Inner projections for two charged anyons with statistics parameter 1/4 in a trap

Two anyons in a plane gain the phase exp(iπα), α = 1/4, on exchange, and their wavefunction vanishes at contact. They have H = ½(p₁² + p₂² + r₁² + r₂²) + V in oscillator units, with V = 8/r at distance r. E is the third level with relative angular momentum −2 + α and an unexcited centre of mass.

Bounds are rounded outwards (lower ones down, upper ones up). Gaps come from the printed numbers.

Write the state as f(r) times the free r^(7/4) exp(−r²/4). On f, H = 15/4 + K + V, and means ⟨…⟩ have the weight r^(9/2) exp(−r²/2). Here Krᵏ = k rᵏ − k(k + 7/2) rᵏ⁻², so Kr = −(9/2)/r + r, Kr² = −11 + 2r², Kr³ = −(39/2)r + 3r³ and Kr⁴ = −30r² + 4r⁴. Its levels are 0, 2, 4, 6, 8, 10, … ⟨Krᵏ⟩ = 0 and ⟨r⟩ = μ = √2 Γ(13/4)/Γ(11/4) ≈ 2.241535 give ⟨r⁻¹⟩ = (2/9)μ, ⟨r²⟩ = 11/2, ⟨r³⟩ = (13/2)μ, ⟨r⁴⟩ = 165/4, ⟨r⁵⟩ = (221/4)μ, ⟨r⁶⟩ = 3135/8, ⟨r⁷⟩ = (4641/8)μ, ⟨r⁸⟩ = 72105/16 and ⟨r⁹⟩ = (116025/16)μ.

Schwarz's inequality gives V ≥ |g⟩⟨g|/⟨g²/V⟩ for any g. Choosing g = (K − ε)f makes this weaker repulsion solvable: it lifts as many of K's levels above ε as the quadratic form G = ⟨fg⟩ + ⟨g²/V⟩ has negative directions. Try f = 1 − (4/11)r² + (4/165)r⁴, with Kf = 4 − (16/11)r² + (16/165)r⁴ and 1/V = r/8:
⟨f²⟩ = ⟨1 − (8/11)r² + (328/1815)r⁴ − (32/1815)r⁶ + (16/27225)r⁸⟩ = 1 − 4 + 82/11 − 76/11 + 437/165 = 32/165
⟨rf²⟩ = ⟨r − (8/11)r³ + (328/1815)r⁵ − (32/1815)r⁷ + (16/27225)r⁹⟩ = μ − (52/11)μ + (18122/1815)μ − (6188/605)μ + (1547/363)μ = (16/55)μ.
So G ≈ 0.081510(ε − 4)² − 0.19394(ε − 4), negative from 4.000 to 6.379. K's next level is 6, so this proves only E − 15/4 ≥ 6.

At ε = 6.941, two of four levels must be lifted:
f = 1 + 4.1425r − 5.0936r² + 1.7372r³ − 0.18127r⁴
g ≈ −18.6413/r + 49.0886 − 58.486r + 30.6056r² − 6.84631r³ + 0.533115r⁴ (used unrounded)
⟨fg⟩ ≈ −0.8284
⟨g²/V⟩ ≈ 0.5920;
f = 1 − 8.5704r + 11.724r² − 4.9808r³ + 0.6439r⁴
g = 38.5668/r − 135.905 + 148.0423464r − 77.245284r² + 19.6293328r³ − 1.8937099r⁴
⟨fg⟩ ≈ −4.70165
⟨g²/V⟩ ≈ 4.70112.
G ≈ [[−0.2364, 2.98×10⁻⁵], [2.98×10⁻⁵, −0.00053]] is negative definite, so E − 15/4 ≥ 6.941. Bazley's projection on 3, 4, 8, 16 and 32 of K's eigenfunctions gives 6.000, 7.0367, 7.03775, 7.03831 and 7.038460.

Building f from the first n of 1, r, r², …, with Rayleigh–Ritz in the same, encloses E − 15/4. Gaps are relative to V's shift of this level, about 3.04.
n | lower | upper | gap | time
6 | 7.0350 | 7.0414 | 0.21% | 20 ms
8 | 7.03850114750 | 7.03850114785 | 1.2×10⁻⁸% | 30 ms
So 10.78850114750 ≤ E ≤ 10.78850114785.